A Delsarte–Yudin test of the axes through a cyclic code of length 20 and dimension 7 over GF(2) as a ground state of 1/(r² + 1) on ℝP¹⁹

N = 64 undirected axes in ℝ²⁰ act as classical particles. Two at an angle θ have the distance r = sin θ. The energy E sums 1/(r² + 1) over all 2016 pairs, and E₀ is its minimum. The candidate is the axes through the sequences of length 20 over GF(2) that obey the linear recurrence with characteristic polynomial z⁷ + z⁵ + z² + 1, with each symbol replaced by ±1 and the whole vector normalized.

Bounds are rounded outwards (lower ones down, upper ones up). Unlike other decimals, differences from a bound (also as percentages) use its printed value.

Words that differ in w places have the inner product 1 − (1/10)w. The code is linear, and listing it gives each word's partners as 5 at w = 4, 10 at w = 8, 96 at w = 10, 10 at w = 12, 5 at w = 16, 1 at w = 20. Opposite points share an axis, so the counts at ± each inner product are added and halved.

With t = cos²θ, a pair has f(t) = 1/(2 − t). The zonal polynomials of ℝP¹⁹ are P₁ = (20t − 1)/19, P₂ = (176t² − 44t + 1)/133, P₃ = (5824t³ − 3120t² + 360t − 5)/3059, P₄ = (6656t⁴ − 5824t³ + 1456t² − 104t + 1)/2185, … Decimals are calculated from unrounded values, and then rounded.
t | partners n | f | P₁ | P₂ | P₃ | P₄
0 | 48 | 1/2 | −1/19 | 1/133 | −5/3059 | 1/2185
1/25 | 10 | 25/49 | −1/95 | −299/83125 | 0.0015628 | −0.00054284
9/25 | 5 | 25/41 | 31/95 | 4981/83125 | −0.0026242 | −0.0035111
So E/N = ½ Σ n f = 64591/4018. The candidate's structure factors S_k = 1 + Σ n P_k are S₁ = 0, S₂ = 27008/16625, S₃ = 0.92405, S₄ = 0.99898, so it's a 1-design. Any configuration's S_k are sums of squares, and for h = Σ c_k P_k,
2E/N = 64c₀ − h(1) + Σ n (f − h) + Σ_(k≥1) c_k S_k.
A bound needs h ≤ f and c₁, c₂, … ≥ 0.

Interpolating f at its own 0, 1/25, 1/25, 9/25, 9/25 gives Newton coefficients 1/2, 25/98, 625/4802, 15625/196882, 0.04839162, and h = 0.5134549 + 0.2723318 P₁ + 0.1273196 P₂ + 0.05274076 P₃ + 0.01588577 P₄. It proves E₀/N ≥ 15.9396, and misses the candidate by (c₂S₂ + c₃S₃ + c₄S₄)/2 ≈ 0.136.

With S₁ = 0 the 63 partners have the mean t = 11/315, so Jensen's inequality suggests a tangent nearby. At t = 1/20, f = 20/39 and f′ = 400/1521, so the tangent is h = 20/39 + (380/1521) P₁. The slack f − h = (400/1521)(t − 1/20)²/(2 − t) is nonnegative on [0, 1). Hence E₀/N ≥ (64c₀ − h(1))/2 = (64 × 20/39 − 1160/1521)/2, and
16.0289 ≤ E₀/N ≤ 16.0755.

These bounds differ by 0.0466, which is 47% of the 0.0984 saved over random positions. Of the slack, 17.0% comes from t = 0, 0.1% from t = 1/25 and 82.9% from t = 9/25. The candidate is not a ground state: numerical descent reaches a verified E/N ≤ 16.0307, which is below the candidate's E/N by 0.0447, or 96% of the gap. So 16.0289 ≤ E₀/N ≤ 16.0307.